Five neutrons in the 0i13/2 shell with pairing and a quadrupole force: bounds on the lowest I = 25/2 level

Five neutrons occupy one j = 13/2 orbit, a finite basis of 14 states, as in the simplest model of ¹⁸⁷Pb on a ¹⁸²Pb core. In MeV,
H = −5 n₀ − 0.82 n₂ − 0.44 n₄ + 0.02 n₆ + 0.41 n₈ + 0.48 n₁₀ − 0.05 n₁₂,
where n_J counts the pairs of angular momentum J = 0, 2, …, 12. The pair energies are those of a quadrupole–quadrupole attraction, rounded, with a further 4 MeV of attraction for J = 0. Bound E, the lowest of the six levels with total spin I = 25/2.

Bounds are rounded outwards (lower ones down, upper ones up), and the certificate's collected terms down. Gaps and percentages come from the printed numbers.

⟨H⟩ depends only on the mean n_J ≥ 0, so minimizing it under any conditions that every state obeys bounds E from below. There are 5·4/2 = 10 pairs, so E ≥ 10·(−5) = −50. Written as a sum over pairs, I² fixes X = 6 n₂ + 20 n₄ + 42 n₆ + 72 n₈ + 110 n₁₀ + 156 n₁₂ at I(I + 1) + 5·3·j(j + 1) = 675/4 + 2925/4 = 900. These sum rules give −21.45, at n₀ = 55/13 and n₁₂ = 75/13.

The square of the rank-k multipole operator (k = 2, …, 13) can't be negative. Recoupled into pairs, it is G_k = 5 + 2 Σ R_k(J) n_J ≥ 0, with R_k(J) = −14{13/2 13/2 J; 13/2 13/2 k} (a 6j symbol). With v particles unpaired (the seniority), the quasi-spin Casimir gives n₀ = (5 − v)(11 − v)/28. The levels divide into 1 with v = 3 and 5 with v = 5, so n₀ ≤ 4/7.

Of these 13 inequalities the minimum violates seven. Each step imposes the violated one that raises the bound most. Only the closest runners-up are named, and bounds come from the unrounded minima.
1. Imposing n₀ ≤ 4/7 gives E ≥ −6.26, at n₀ = 4/7, n₂ ≈ 3.81 and n₁₂ ≈ 5.62. In its place, G₃ (which was −7.6) would give −10.18, G₁₃ (which was −3.5) would give −12.15 and G₅ (which was −8.1) would give −12.54.
2. G₃ = 5 − (48620 n₀ + 31603 n₂ + 2105 n₄ − 19994 n₆ − 16654 n₈ + 10725 n₁₀ + 17303 n₁₂)/24310 is −5.1 there. Imposing G₃ ≥ 0 gives E ≥ −4.88, at n₀ = 4/7, n₄ ≈ 4.01, n₆ ≈ 0.227 and n₁₂ ≈ 5.19. In its place, G₅ (which was −2.3) would give −5.75 and G₁₃ (which was −1.1) would give −5.79.
3. G₄ = 5 + (7956 n₀ + 3519 n₂ − 2263 n₄ − 3006 n₆ + 1494 n₈ + 2349 n₁₀ − 3861 n₁₂)/3978 is −1.35 there. Imposing G₄ ≥ 0 gives E ≥ −4.71, at n₀ = 4/7, n₂ ≈ 1.07, n₄ ≈ 1.69, n₆ ≈ 1.58 and n₁₂ ≈ 5.09.
Now all 13 hold. For a certificate, subtract the conditions with rounded multipliers, collect terms, and give all 10 pairs the lowest coefficient:
H ≥ H − 4.01 (4/7 − n₀) − 0.408 G₃ − 0.129 G₄ − 0.00513 (X − 900)
≥ −0.3595 − 0.4320 n₀ − 0.4345 n₂ − 0.4339 n₄ − 0.4336 n₆ − 0.2874 n₈ + 0.0195 n₁₀ − 0.4347 n₁₂
≥ −0.3595 − 10·0.4347 ≥ −4.71.
Leaving out one group at a time, the linear program falls to −7.77 without seniority, to −6.26 without the odd-rank G_k and to −4.88 without the even-rank G_k.

Trial states in this sector bound E from above. The one of seniority 3, with n_J ≈ 0.57, 0.40, 0.52, 1.84, 1.41, 2.41, 2.84, gives E ≤ −1.78. One of greatest G₂, with n_J ≈ 0.01, 1.20, 1.31, 1.07, 1.27, 1.56, 3.58, gives E ≤ −0.50. The best I = 25/2 vector in 29 determinants (10 ms), with n_J ≈ 0.55, 0.33, 0.74, 1.89, 1.30, 2.16, 3.03, gives E ≤ −1.89. The best vector's excess of 2.82 MeV over −4.71 comes from the certificate's terms (multiplier times value in the unrounded state), led by 0.408·2.73 for G₃ (39%), 0.4542·2.16 for n₁₀ (35%), 0.129·3.38 for G₄ (15%), 0.1473·1.30 for n₈ (7%) and 4.01·0.0201 for (4/7 − n₀) (3%). The other 1% is rounding and smaller terms.

For O of the form a†a†a† (T1) or a†a†a (T2), the three-body terms of O†O + OO† ≥ 0 cancel, which leaves 34 matrix conditions on the n_J, of size ≤ 7. Step 3 violates twelve, above all T2 at rank 7/2. That one implies 34 n₀ + 45 n₂ + 37 n₄ + 17 n₆ + 34 n₈ + 136 n₁₀ − 78 n₁₂ ≥ 0, where step 3 has −240, and this cut alone gives −4.03. With all 34, a minimum (uncertified) has n_J ≈ 0.57, 0.58, 1.78, 1.05, 0.71, 1.33, 3.97.
conditions | E ≥ | gap | time
sum rules | −21.45 | 357% | <1 ms
linear program | −4.71 | 51% | 1 ms
+ T1 | −4.62 | 50% | 20 ms
+ T2 | −3.37 | 27% | 50 ms
Gaps to the upper bound are shares of the 5.48 MeV spread of the pair energies. So −3.37 ≤ E ≤ −1.89 MeV, with the lower bound from the T2 row, whose own certificate isn't printed.

Nearby spins have these numbers of levels, two lower bounds and upper bound.
I | levels | linear program | + T1, T2 | E ≤
17/2 | 8 | −5.16 | −4.00 | −3.25
19/2 | 7 | −5.06 | −3.87 | −1.82
21/2 | 8 | −4.95 | −3.72 | −2.08
23/2 | 6 | −4.83 | −3.55 | −2.00
25/2 | 6 | −4.71 | −3.37 | −1.89
27/2 | 5 | −4.57 | −3.18 | −1.98
29/2 | 5 | −4.39 | −2.97 | −1.93
31/2 | 3 | −1.90 | −0.46 | 0.36
A further trial vector, of unrestricted spin, puts the ground state at or below −6.54. Run on all 22 possible spins, listed or not, the linear program proves that it has I = 13/2, the least bound among the rest being −5.55 at I = 3/2.